Coupled CH₃ tops in 2-fluoropropane

In 2-fluoropropane (SMILES CC(C)F), top 1 is a CH₃ on C and top 2 a CH₃ on C. Let φᵢ be top i's angle from the potential's minimum, right-handed about the bond that points out to it. With pᵢ = −i∂/∂φᵢ, yᵢ = 1 − cos 3φᵢ and sᵢ = sin 3φᵢ, the model on the torus is, in cm⁻¹,

H = 5.53p₁² + 5.53p₂² − 0.3p₁p₂ + 591y₁ + 591y₂ + 82y₁y₂ − 89s₁s₂.

The potential was fitted to MP2/def2-TZVP energies of relaxed structures (rms error 6 cm⁻¹), and the kinetic terms come from the moments of inertia; the rounded numbers define H. Each pᵢ is conserved modulo 3. Let E(σ₁,σ₂) be the lowest level with pᵢ ≡ σᵢ, and bound E(0,0), E(1,0), E(1,1) and E(1,−1) well enough to order them. All claims are about this model, not about experiment.

Bounds, including derived ones and the separated tops' levels, are rounded outwards (lower ones down, upper ones up), unless marked ≈. The percentage comes from the printed numbers.

First separate the tops, using −0.3p₁p₂ ≥ −0.15(p₁² + p₂²), 82y₁y₂ ≥ 0 and −89s₁s₂ ≥ −44.5(s₁² + s₂²). Then H ≥ h₁ + h₂, with h₁ = 5.38p₁² + 591y₁ − 44.5s₁² and h₂ the same for top 2. Plane waves with a bounded tail give their two lowest levels from below: h₁ has 108.605 and 322.026 for σ = 0, and 108.605 and 322.026 for σ = ±1. The sum of the two tops' lowest levels bounds a sector's lowest level. The smaller sum with one top excited, β, bounds its next level.

In every sector the separable bound is 217.21, and β = 430.631.

Against the upper bound E(0,0) ≤ 236.679698 found below, this is 19.5 too low (8.2% of E(0,0), in 300 ms), whereas the product state closest to the last Ritz vector below gives E(0,0) ≤ 237.02, 0.34 higher. Switching on one coupling at a time (uncertified), −0.3p₁p₂ moves the level by −0.021 and leaves a slack of 3.1; 82y₁y₂ moves the level by 0.86 and leaves a slack of 0.86; −89s₁s₂ moves the level by −0.53 and leaves a slack of 15.

In waves with pᵢ = σᵢ + 3kᵢ, the diagonal is the kinetic energy plus 1264, and the elements for a step in (p₁, p₂) are −336.5 for ±(3, 0), −336.5 for ±(0, 3), 42.75 for ±(3, 3) and −1.75 for ±(3, −3). Keep |kᵢ| ≤ M. The Ritz vector's mean and variance, evaluated exactly, go into Temple's inequality with β. In the table it first beats the separable bound at M = 3, where it is 238.81 − 2402.4/(430.631 − 238.81) ≈ 226.3 for E(0,0). Differences between sectors are taken before the levels' bounds are rounded.

M | E(0,0) | E(1,0) − E(0,0) | E(1,1) − E(1,−1) | time
1 | [−2639, 402] | [−3579, 3045] | [−4315, 4399] | 7 ms
2 | [153, 261] | [−111, 110] | [−119, 119] | 20 ms
3 | [226, 239] | [−14, 13] | [−16, 16] | 30 ms
4 | [235.96, 236.78] | [−1.0, 0.9] | [−1.3, 1.3] | 50 ms
5 | [236.655, 236.683] | [−0.037, 0.028] | [−0.049, 0.049] | 70 ms
6 | [236.67924, 236.67973] | [−0.0008, 0.0006] | [−0.0011, 0.0011] | 100 ms
7 | [236.679692, 236.679698] | [−0.2×10⁻⁵, 1.4×10⁻⁵] | [−1.3×10⁻⁵, 1.3×10⁻⁵] | 100 ms
8 | [236.679697, 236.679698] | [7.55×10⁻⁶, 7.67×10⁻⁶] | [−10×10⁻⁸, 10×10⁻⁸] | 200 ms
9 | [236.679697, 236.679698] | [7.6246×10⁻⁶, 7.6252×10⁻⁶] | [−6×10⁻¹⁰, 6×10⁻¹⁰] | 200 ms
10 | [236.679697, 236.679698] | [7.6249×10⁻⁶, 7.6250×10⁻⁶] | [−2.2×10⁻¹², 1.4×10⁻¹²] | 300 ms
11 | [236.679697, 236.679698] | [7.6249×10⁻⁶, 7.6250×10⁻⁶] | [−4.016×10⁻¹³, −3.934×10⁻¹³] | 400 ms
12 | [236.679697, 236.679698] | [7.6249×10⁻⁶, 7.6250×10⁻⁶] | [−3.9751×10⁻¹³, −3.9748×10⁻¹³] | 500 ms

The sign of E(1,0) − E(0,0) is fixed at M = 8 and the sign of E(1,1) − E(1,−1) is fixed at M = 11. The last row's bounds also put E(1,1) − E(1,0) in [7.6249×10⁻⁶, 7.6250×10⁻⁶], so the order in 2-fluoropropane is E(0,0) < E(1,0) < E(1,1) < E(1,−1). The splitting E(1,0) − E(0,0) is 228.58 to 228.60 kHz. For independent tops the splittings would add; here the mean of E(1,±1) departs from that by an amount in [6.09×10⁻¹³, 6.10×10⁻¹³]. Alone, and uncertified, −0.3p₁p₂ would make E(1,1) − E(1,−1) equal to −5.1×10⁻¹³, and −89s₁s₂ to 1.4×10⁻¹⁴.

Gaps and ratios use the printed bounds unless stated. Intermediate decimals and uncertified values are each rounded from full precision. The conclusions use the row M = 12.